The low levels of LiH₆⁸⁺ as a piece of the triangular lattice

Nuclei 1–7, of charges 1, 1, 1, 3, 1, 1, 1, are fixed in the xy plane at (0,1), (2,1), (3,0), (4,1), (5,0), (6,1) and (8,1), with x in units of 0.5 and y in units of 0.5√3. An electron in ℝ³, at distances r₁, …, r₇ from them, has H = −½Δ − 1/r₁ − 1/r₂ − 1/r₃ − 3/r₄ − 1/r₅ − 1/r₆ − 1/r₇ in atomic units. Which levels lie below −4.5, and in what order?

Bounds are rounded outwards (lower ones down, upper ones up). Gaps come from the printed bounds, as does the estimate's percentage error, which is rounded down.

The point group C₂v makes the sites within {1,7}, {2,6} and {3,5} equivalent. Its 4 symmetry sectors are named here by a function that belongs to each, about the centroid, (s) being the invariant one. The second level of (s) is called 2(s). One s orbital on each of the 7 sites spans 4×(s) and 3×(x), and the 21 p orbitals span 7×(s), 7×(x), 4×(z) and 3×(xz).

Charge 3 alone has shells at −9/2, −9/8 and −1/2, and the others add −5.00 at its site. First-order perturbation theory within each shell is uncertified, and its states needn't resemble the true ones. Matched to each sector's levels by rank, it puts 1(s) near −9.460, 1(x) near −5.176, 2(s) near −4.855, 1(z) near −4.382 and 3(s) near −4.084.

By Birman–Schwinger, the levels below −(3)²/2 are as many as the eigenvalues above 3 of Σ ZᵢPᵢₙ/n, where Zᵢ is site i's charge and Pᵢₙ projects on its shell n of Sturmians (hydrogen orbitals with exponent 3) in the inner product of −½Δ + 4.5. Past shell N, replacing 1/n by 0 can only lower that count, and by 1/(N+1) only raise it. The larger count is finite once 9/(N+1) < 3, from N = 3 on. Interval arithmetic gives these numbers of levels in each sector, and of states in all:
N | (s) | (x) | (z) | others | states | time
2 | ≥1 | ≥0 | ≥0 | ≥0 | ≥1 | 20 ms
3 | 1–4 | 1–3 | 0–1 | 0 | 2–8 | 60 ms
4 | 2–3 | 1 | 0–1 | 0 | 3–5 | 80 ms
6 | 3 | 1 | 1 | 0 | 5 | 0.2 s
So exactly 5 states, not counting spin, lie below −4.5.

Moving the exponent from 3 until a count changes encloses each level E.
level | N=4 (0.3 s) | N=8 (1.4 s) | N=11 (8.7 s) | functions | last gap/(−E)
1(s) | [−10.2, −8.4] | [−9.65, −9.40] | [−9.60, −9.49] | 1019 | 1%
2(s) | [−6.23, −4.95] | [−5.86, −5.72] | [−5.831, −5.782] | 1019 | 0.8%
3(s) | [−5.40, −4.11] | [−5.08, −4.94] | [−5.054, −5.010] | 1019 | 0.9%
1(x) | [−6.32, −5.34] | [−6.097, −6.037] | [−6.089, −6.075] | 983 | 0.2%
1(z) | [−5.08, −4.32] | [−4.931, −4.893] | [−4.9257, −4.9176] | 785 | 0.2%
Of 7 pairs of levels in different sectors, these columns order 3, 7 and 7. N = 11 proves 1(s) < 1(x) < 2(s) < 3(s) < 1(z).

The first excitation, to 1(x), costs between 3.40 and 3.53. The first-order estimate wrongly puts 1(z) below 3(s). The estimate −4.084 for 3(s) is at least 18% too high.

With all lengths times 0.5, N = 11 gives 1(s) in [−14.090, −14.062], 1(x) in [−8.5692, −8.5605], 2(s) in [−7.414, −7.401], 3(s) in [−6.406, −6.375] and 1(z) in [−6.6922, −6.6891]. So on the way 3(s) crosses 1(z).